Weighted clusters for the spin-1 Heisenberg model on the J₁–J₂ kagome lattice, J = (1, 0.5)

Spins 1 sit on the infinite J₁–J₂ kagome lattice. Its 2D cell has three sites (A1 to A3), and A2(1,−1) is A2 shifted by (1,−1) cells. Each cell's twelve bonds form two symmetry classes:
class 1, J₁ = 1: A1–A2, A1–A2(1,−1), A1–A3, A1–A3(0,−1), A2–A3, A2–A3(−1,0) (first neighbours, making a connected net)
class 2, J₂ = 0.5: A1–A2(1,0), A1–A2(0,−1), A1–A3(−1,0), A1–A3(1,−1), A2–A3(0,−1), A2–A3(−1,1) (second neighbours, making separate nets)
H = Σ J Sᵢ·Sⱼ counts each bond once, with ħ = 1. Bound the ground-state energy per site, e.

Bounds are rounded outwards (lower ones down, upper ones up). Unless stated otherwise, gaps and percentages come from the printed numbers.

Let c₁, c₂ be the means of ⟨S·S⟩ over each class. Then e = 2c₁ + c₂. Adding angular momenta shows 2c₁ + c₂ ≥ −3 on a triangle (A1, A3, A2(1,0)). Multiplying by 1 gives e ≥ −3.0000.

Any state bounds e from above. These repeat a unit along the given cell vectors, perhaps with commuting or disjoint gates on top, so that interval arithmetic can evaluate them on the infinite lattice.
optimized unit | repeated by | e ≤
three unentangled spins | (1,0) (0,1) | −1.5 + 10⁻⁶
three spins with 12 commuting gates exp(−iθSᶻSᶻ), one a bond, in local axes | (1,0) (0,1) | −1.7129
one 9-site cluster | (1,1) (1,−2) | −1.6587
one 9-site cluster joined by three 3-site gates | (1,1) (1,−2) | −1.7207

For Anderson's cluster bound, spread one cell's total couplings, 6 for c₁ and 3 for c₂, over the matching terms in a cluster, to make an operator W. Averaged over its symmetry copies, ⟨W⟩ = 3e in the ground state, so e ≥ λ/3 for its lowest eigenvalue λ. The weights can be tuned, and other terms added with weights that cancel over equivalent places, since neither changes that average. These are six of 46 clusters tried with tuned weights, each the best trade-off of bound and simplicity in its size range, except III, picked as a weaker contrast:
I, a class-1 bond with two of its eleven neighbours: A1, A2, A3(−1,0), A3(0,−1)
II, a class-1 triangle with two of its twelve neighbours: A1, A2, A3, A1(0,1), A3(0,−1)
III, a class-2 triangle with three of its 15 neighbours: A1, A2(1,0), A3(1,−1), A3, A1(1,0), A2(1,−1)
IV, a triangle with four of its 13 neighbours: A1, A3, A2(1,0), A2, A1(0,1), A1(1,0), A2(1,−1)
V, A1 with seven of its eight neighbours: A1, A2, A3(0,−1), A2(1,−1), A3, A2(0,−1), A3(−1,0), A2(1,0)
VI, A1 with its eight neighbours: A1, A2, A3, A3(0,−1), A2(1,−1), A2(1,0), A2(0,−1), A3(−1,0), A3(1,−1)

The table has certified lower bounds on e, with the number of free weights in brackets. The gap is from a row's best bound to the best trial state's energy, relative to that energy's magnitude, 1.7207.
cluster | sites | bonds by class | equal weights | tuned weights | added pair terms | added four-site terms | gap | seconds
I | 4 | 3+2 | −2.8820 | −2.4769 (1) | −2.3878 (2) | none free | 39% | <0.1
II | 5 | 5+2 | −2.6705 | −2.2925 (2) | −2.2515 (4) | none free | 31% | 0.2
III | 6 | 6+6 | −2.3388 | none free | none free | none free | 36% | 0.1
IV | 7 | 8+5 | −2.5051 | −2.0232 (6) | −2.0137 (14) | −2.0014 (24) | 16% | 0.8
V | 8 | 9+6 | −2.5026 | −1.9709 (13) | −1.9595 (42) | −1.9288 (154) | 12% | 43
VI | 9 | 10+8 | −2.5026 | −1.9266 (4) | −1.9236 (10) | not run | 12% | 2
On VI, tuned weights close 74% of the gap from −2.5026 and added pair terms 0.38%. The 5 sites of II beat the 6 of III by 0.0873.

Number the sites of VI from 1 to 9. Each row's terms share its weight evenly.
for | terms | equal weight | mean in a ground state of that W | tuned weight
c₁ | 1–2, 1–3, 1–4, 1–5 | 2.4 | −0.331 | 4.16
c₁ | 2–3, 4–5 | 1.2 | −1.122 | 0.73
c₁ | 2–8, 3–6, 4–7, 5–9 | 2.4 | −1.390 | 1.11
c₂ | 1–6, 1–7, 1–8, 1–9 | 1.5 | −0.169 | 2.27
c₂ | 2–4, 3–5 | 0.75 | −0.997 | 0.5
c₂ | 6–9, 7–8 | 0.75 | −1.372 | 0.23
Equal weights let c₁ be −1.390 on 2–8 but −0.331 on the equivalent 1–2. Tuning gives these two terms the weights 0.28 and 1.0, and both means become −0.670 in a mixture of the tuned W's lowest states. For total Sᶻ = 1, 2, 3, 4, 5, W's lowest levels are −5.7798, −5.7798, −5.7798, −5.7790, −5.6353, and no other sector goes below the least of them. With these rounded weights, interval Cholesky factorization proves W ≥ −5.7799, so e ≥ −1.9267. The table's −1.9266 comes from a separate certificate, with the weights tuned to seven decimals.

That optimum still tells apart operators that the lattice makes equivalent. Added terms equalize the sets (a) and (b) in turn, each the best of up to four tried, using four of the six further free weights.
set | added terms | mean just before its turn | weight
(a) | (S·S)² on 1–6, 1–7, 1–8, 1–9 | 1.595 | 0.11
(a) | (S·S)² on 2–4, 3–5 | 1.590 | 0
(a) | (S·S)² on 6–9, 7–8 | 1.488 | −0.11
(b) | (S·S)² on 1–2, 1–3, 1–4, 1–5 | 1.585 | 0.04
(b) | (S·S)² on 2–3, 4–5 | 1.602 | 0.05
(b) | (S·S)² on 2–8, 3–6, 4–7, 5–9 | 1.555 | −0.09
The six earlier weights are now 4.18, 0.76, 1.06, 2.35, 0.5, 0.15. With this rounding, W ≥ −5.7723, so e ≥ −1.9241, a gain of 0.0026. With unrounded weights, the two steps bring 78% and 22% of the gain. The table's −1.9236 comes from a separate certificate, with all ten free weights tuned to seven decimals.

The best lower bound is the table's entry for VI with added pair terms, whose certificate isn't printed. So −1.9236 ≤ e ≤ −1.7207, which is 0.2207 to 0.4236 below the unentangled state's −1.5. Diagonalizing 12 sites with periods (2,0) (0,2) gives an uncertified −1.9002.
uncertified mean | optimum of cluster VI | best trial state | difference × coefficient in e
c₁ | −0.6684 | −0.6198 | 0.0972
c₂ | −0.5866 | −0.4811 | 0.1055
The last column adds up to 0.2027, which differs from cluster VI's gap of 0.2029 owing to rounding.

Retuning cluster V, without added terms, at other values of J₂ gives these bounds, beside its uncertified means:
J₂ | e ≥ | c₁ | c₂
−0.1 | −1.7270 | −0.79 | 0.74
0.1 | −1.5781 | −0.77 | −0.15
0.3 | −1.7350 | −0.71 | −0.52
0.7 | −2.2399 | −0.63 | −0.70
0.9 | −2.5288 | −0.60 | −0.74
1.3 | −3.1471 | −0.53 | −0.80
Used as a trial state at another J₂, the original ground state has energy e + (2c₂)(J₂ − 0.5), which can't be below that row's bound. Since e ≤ −1.7207, J₂ = 1.3 gives c₂ ≥ (−3.1471 + 1.7207)/1.6 ≥ −0.892 and J₂ = 0.1 gives c₂ ≤ (−1.5781 + 1.7207)/(−0.8) ≤ −0.178.